Exact dimer ground states of a spin-(½, ½, 1, 1, 1) chain with two dimers and a lone spin per cell

Each cell n ∈ ℤ has spins aₙ, bₙ, cₙ, dₙ and fₙ of lengths ½, ½, 1, 1 and 1 (ħ = 1), in that order. With Tₙ = aₙ + bₙ and Uₙ = cₙ + dₙ,

H = D + λV, D = Σₙ [0.5 Tₙ² + 0.5 Uₙ²], V = Σₙ [fₙ·Tₙ₊₁ + dₙ·Tₙ + aₙ·Uₙ + bₙ·Uₙ − aₙ₊₁·Uₙ].

Singlets on these dimers have energy 0. Bracket the range −λ₋ ≤ λ ≤ λ₊ in which no state is lower.

Bounds are rounded outwards (lower ones down, upper ones up), but values after ≈ are rounded to the nearest. Percentages come from the printed bounds.

If C is a spin, or a sum of spins, outside a dimer of total spin T, and has length at most ℓ, then −r T²/2 ≤ C·T ≤ ℓ T²/2, with r = 1 for ℓ = ½ and ℓ + 1 otherwise, the triplet being the worst case. H ≥ 0 as long as each dimer's term in D pays for its terms in λV.

For λ > 0, the terms of V, grouped by dimer, obey (fₙ₋₁ + dₙ)·Tₙ ≥ −3 Tₙ²/2 and (aₙ + bₙ)·Uₙ − aₙ₊₁·Uₙ ≥ −(2 + 1/2) Uₙ²/2, so λ₊ ≥ 1/3. H is also the sum of the translates of

0.5 T₂² + 0.5 U₂² + λ[f₁·T₂ + d₂·T₂ + a₂·U₂ + b₂·U₂ − a₃·U₂],

which on f₁…a₃ first turns negative at |λ| = 0.38997 for total spin ½, 0.38997 for 3/2, 0.4279 for 5/2 and 0.5998 for 7/2 (and no sooner for any other), so λ₊ ≥ 0.389.

Any state with ⟨λV⟩ < 0 wins once |λ| > ⟨D⟩/|⟨V⟩|. Trial states that gained little or nothing are left out. As a product state that repeats every cell, couple a₁ + c₁ (spin 3/2) with d₁ to total spin ½, pointing up, so that ⟨a₁·d₁⟩ = −5/6, ⟨c₁·d₁⟩ = −5/3, ⟨aᶻ₁⟩ = 5/18, ⟨cᶻ₁⟩ = 5/9 and ⟨dᶻ₁⟩ = −1/3; couple f₁ with b₂ to total spin ½, pointing down, so that ⟨f₁·b₂⟩ = −1, ⟨fᶻ₁⟩ = −2/3 and ⟨bᶻ₂⟩ = 1/6. Per cell this has ⟨D⟩ = 61/54 and ⟨V⟩ = −197/81, so λ₊ ≤ 183/394 ≈ 0.4645. The best state of a finite run, with singlets and unpolarized lone spins elsewhere, gives λ₊ ≤ 0.3949 on f₁…d₂ (total spin 0) and 0.3925 on f₁…b₃ (1). Matrix-product states of bond dimension χ give λ₊ ≤ 1.1923/3.0475 ≤ 0.3913 (χ = 16). Sharing each term among its copies in a cluster, equally or optimally, gives these lower bounds on λ₊:

best cluster tried of each length | equal shares | optimized | short of 0.3913 by | time
f₁…a₃ | 0.3899 | 0.3899 | 0.36% | 0.06 s
d₁…a₃ | 0.3899 | 0.3899 | 0.36% | 0.2 s
c₁…a₃ | 0.345 | 0.3899 | 0.36% | 2 s

So 0.3899 ≤ λ₊ ≤ 0.3913. The lower bound comes from the row f₁…a₃, and the upper from the state with χ = 16, by separate certificates that are not printed.

For λ < 0, the terms of −V, grouped by dimer, obey −(fₙ₋₁ + dₙ)·Tₙ ≥ −2 Tₙ²/2 and aₙ₊₁·Uₙ − (aₙ + bₙ)·Uₙ ≥ −(1 + 1) Uₙ²/2, so λ₋ ≥ 1/2.

As a product state that repeats every cell, couple d₁ + a₂ (spin 3/2) with c₁ to total spin ½, pointing up, so that ⟨c₁·d₁⟩ = −5/3, ⟨c₁·a₂⟩ = −5/6, ⟨dᶻ₁⟩ = 5/9, ⟨aᶻ₂⟩ = 5/18 and ⟨cᶻ₁⟩ = −1/3; point b₁, f₁ up. Per cell this has ⟨D⟩ = 11/9 and ⟨V⟩ = 139/81, so λ₋ ≤ 99/139 ≈ 0.7122. Finite runs give λ₋ ≤ 0.6450 on f₁…b₃ (total spin 3). Matrix-product states give λ₋ ≤ 2.0115/3.3074 ≤ 0.6082 (χ = 4), 1.9159/3.1947 ≤ 0.5998 (χ = 8), 1.8618/3.1168 ≤ 0.5974 (χ = 16) and 1.8271/3.0624 ≤ 0.5967 (χ = 32). Clusters give these lower bounds on λ₋:

best cluster tried of each length | equal shares | optimized | short of 0.5967 by | time
c₁…d₂ | 0.566 | 0.575 | 3.6% | 0.1 s
f₁…b₃ | 0.540 | 0.576 | 3.5% | 0.2 s
a₁…d₂ | 0.433 | 0.583 | 2.3% | 1 s

So 0.583 ≤ λ₋ ≤ 0.5967. The lower bound comes from the row a₁…d₂, and the upper from the state with χ = 32, by separate certificates that are not printed.